Classical Heisenberg spins on the diamond lattice, with J₁, J₂, J₃ and J₆

The infinite diamond lattice has sites (0,0,0), (1,1,1), repeated with periods (2,2,0), (2,0,2) and (0,2,2), with metric R² = x² + y² + z². Each site has a classical unit vector S in three dimensions, and H = Σ J Sᵢ·Sⱼ, counting each pair once, with couplings labelled by symmetry class.

class | R² | example | pairs per site
1 | 3 | (0,0,0) to (1,1,1) | 2
2 | 8 | (0,0,0) to (2,2,0) | 6
3 | 11 | (0,0,0) to (−3,1,1) | 6
6 | 24 | (0,0,0) to (4,2,2) | 12

Bound the ground-state energy per site, E₀, for (J₁, J₂, J₃, J₆) = (−12, 6, 3, −10), (4, 2, 2, 1), (−6, −1, 2, 1) and (10, −4, −2, −1).

Decimal bounds are rounded outwards (lower ones down, upper ones up). Gaps come from the printed bounds.

The Luttinger–Tisza method relaxes |S| = 1 on every site to ⟨|S|²⟩ = 1 on average. The energy is then a quadratic form in Fourier modes, so E₀ ≥ min λ(k), where λ is the lowest eigenvalue of Λ = ½ Σ J e^(ik·r), summed over the separations r from one sublattice to another. Here k·r = ux + vy + wz, and the sublattices are those of (0,0,0) and (1,1,1). The nonzero upper entries are
Λ₁₁ = Λ₂₂ = 2J₂(cos 2u cos 2v + cos 2u cos 2w + cos 2v cos 2w) + 4J₆(cos 4u cos 2v cos 2w + cos 2u cos 4v cos 2w + cos 2u cos 2v cos 4w)
Λ₁₂ = 2J₁(cos u cos v cos w − i sin u sin v sin w) + 2J₃(cos 3u cos v cos w + i sin 3u sin v sin w + cos u cos 3v cos w + i sin u sin 3v sin w + cos u cos v cos 3w + i sin u sin v sin 3w)

Symmetric points of the zone, with some exact eigenvalues, are:
k₁ = (0°, 0°, 0°): 6J₂ + 12J₆ − 2J₁ − 6J₃, 2J₁ + 6J₂ + 6J₃ + 12J₆
k₂ = (90°, 0°, 0°): −2J₂ − 4J₆ (×2)
k₃ = (90°, 45°, 0°): 4J₆ − 2J₂ (×2)
k₄ = (45°, 45°, 45°): J₁ − 3J₃, 3J₃ − J₁

For (−12, 6, 3, −10), in terms of each class's mean C = ⟨Sᵢ·Sⱼ⟩, the energy per site is E = −24C₁ + 36C₂ + 18C₃ − 120C₆ ≥ −198. A squared sum of the spins a, b, c, … of a cluster is never negative, and averaging it over the cluster's symmetry images constrains these means. Brackets give the classes of its pairs. Elaborate squares can do better than simple ones, but are listed only where they match the best bound from λ.
On the 5-site cluster a (2,0,−2), b (0,0,0), c (−2,2,0), d (0,4,0), e (2,0,2) [ab, bc, be, cd in class 2; ae, bd in a further class 4, with R² = 16; ac, ad, ce, de in 6], ⟨|2a + b − 2c − 2d + e|²⟩ = 14 + 10C₂ − 24C₆, so L₁ = 7 + 5C₂ − 12C₆ ≥ 0.
On the 5-site cluster a (3,1,−1), b (0,0,0), c (2,2,0), d (−1,−1,1), e (0,2,2) [ac, bd in 1; bc, be, ce in 2; ab, de in 3; ae, cd in a further class 5, with R² = 19; ad in 6], ⟨|2a + 2b − c − 2d − e|²⟩ = 14 − 12C₁ − 6C₂ + 12C₃ − 8C₆, so L₂ = 7 − 6C₁ − 3C₂ + 6C₃ − 4C₆ ≥ 0. So E + 90 = 9L₁ + 3L₂ + 6(1 − C₁) ≥ 0.
In floating point, λ = −90, 28, −52, −21 at the symmetric points. The least found is −90, at k₁.
Collinear spins at azimuth k·r + φ on the site at r (one φ for each sublattice), with k = (0°, 0°, 0°), φ = (0°, 0°), all at polar angle 90° (as whenever none is given), have C = (1, 1, 1, 1) and E = −90. So E₀ = −90. Relative to the size of the upper bound, the gaps were 120% (bonds) and 0 (squares).

For (4, 2, 2, 1), E = 8C₁ + 12C₂ + 12C₃ + 12C₆ ≥ −44.
On (0,2,−2), (−2,−2,0), (2,0,2) [all pairs in class 6], ⟨|a + b + c|²⟩ = 3 + 6C₆, so L₃ = 1 + 2C₆ ≥ 0.
On the centred tetrahedron a (0,0,0), b (2,2,0), c (1,1,1), d (2,0,2), e (0,2,2) [ac, bc, cd, ce in 1; ab, ad, ae, bd, be, de in 2], ⟨|a + b + 2c + d + e|²⟩ = 8 + 16C₁ + 12C₂, so L₄ = 2 + 4C₁ + 3C₂ ≥ 0.
On a (2,0,−2), b (1,−1,−1), c (4,0,0), d (2,2,0), e (3,−1,1), f (1,1,1), g (0,−2,2) [ab, ce, df in 1; ac, ad, be, bf, cd, ef in 2; ae, af, bc, bd, bg, cf, de, eg, fg in 3; ag, cg, dg in 6], ⟨|2a + b + 2c + 2d + e + f + 3g|²⟩ = 24 + 12C₁ + 30C₂ + 42C₃ + 36C₆, so L₅ = 4 + 2C₁ + 5C₂ + 7C₃ + 6C₆ ≥ 0. So E + 10 = (6/7)L₃ + (8/7)L₄ + (12/7)L₅ ≥ 0.
Here λ = 4, −8, 0, −2 at the symmetric points. The least found is −10, at k = (60°, 0°, 0°).
Coplanar spins with k = (60°, 0°, 0°), φ = (0°, 180°) have C = (−1/2, 0, 0, −1/2) and E = −10. So E₀ = −10. The gaps were 340% (bonds) and 0 (squares). The lower bound used only ⟨|S|²⟩ = 1, so it holds for every mode. The uniform mode has eigenvalue 44, so at magnetization M, E ≥ −10 + 54M², and a field h ≥ 108, which adds −hM, saturates the spins.

For (−6, −1, 2, 1), E = −12C₁ − 6C₂ + 12C₃ + 12C₆ ≥ −42.
On a (0,2,−2), b (2,−2,0), c (0,0,0), d (1,1,1), e (−2,0,2) [cd in 1; ac, bc, ce in 2; ad, bd, de in 3; ab, ae, be in 6], L₆ = ⟨|a + b − c + d + e|²⟩ = 5 − 2C₁ − 6C₂ + 6C₃ + 6C₆ ≥ 0.
On the sites of L₄, ⟨|a + b − 2c + d + e|²⟩ = 8 − 16C₁ + 12C₂, so L₇ = 2 − 4C₁ + 3C₂ ≥ 0. So E + 14 = 2L₆ + 2L₇ ≥ 0.
Here λ = 6, −2, 6, −12 at the symmetric points. The least found is −12.6369, at k = (53.2°, 0°, 0°). A grid of N steps along each reciprocal period misses at most B(2π/N)²/8, where B sums bounds on Λ's second derivatives in those phases. With B = 189/2, the grids N = 8, 64, 8192 (refined only where needed, in interval arithmetic) have the least λ = −12.3640, −12.6360, −12.63686, and so prove E₀ ≥ −19.7, −12.75, −12.6369, in 1 s.
Coplanar spins with k = (53.2°, 0°, 0°), φ = (0°, 0°) have C = (0.599024, 0.145106, 0.086922, −0.468417) and E ≤ −12.6368. So −12.6369 ≤ E₀ ≤ −12.6368. The gaps were 232% (bonds), 11% (squares) and 0.00079% (Luttinger–Tisza, all from the grid and rounding).

For (10, −4, −2, −1), E = 20C₁ − 24C₂ − 12C₃ − 12C₆ ≥ −68.
On (0,0,0), (1,1,1), (4,2,2) [ab in 1; bc in 3; ac in 6], ⟨|2a + b − c|²⟩ = 6 + 4C₁ − 2C₃ − 4C₆, so L₈ = 3 + 2C₁ − C₃ − 2C₆ ≥ 0.
On (0,0,0), (−2,2,0), (1,1,1) [ac in 1; ab in 2; bc in 3], ⟨|3a − 2b + c|²⟩ = 14 + 6C₁ − 12C₂ − 4C₃, so L₉ = 7 + 3C₁ − 6C₂ − 2C₃ ≥ 0. So E + 44 = 4L₈ + 4L₉ + 4(1 − C₆) ≥ 0.
Here λ = −44, 12, 4, −16 at the symmetric points. The least found is −44, at k₁.
Collinear spins with k = (0°, 0°, 0°), φ = (0°, 180°) have C = (−1, 1, −1, 1) and E = −44. So E₀ = −44. The gaps were 55% (bonds) and 0 (squares).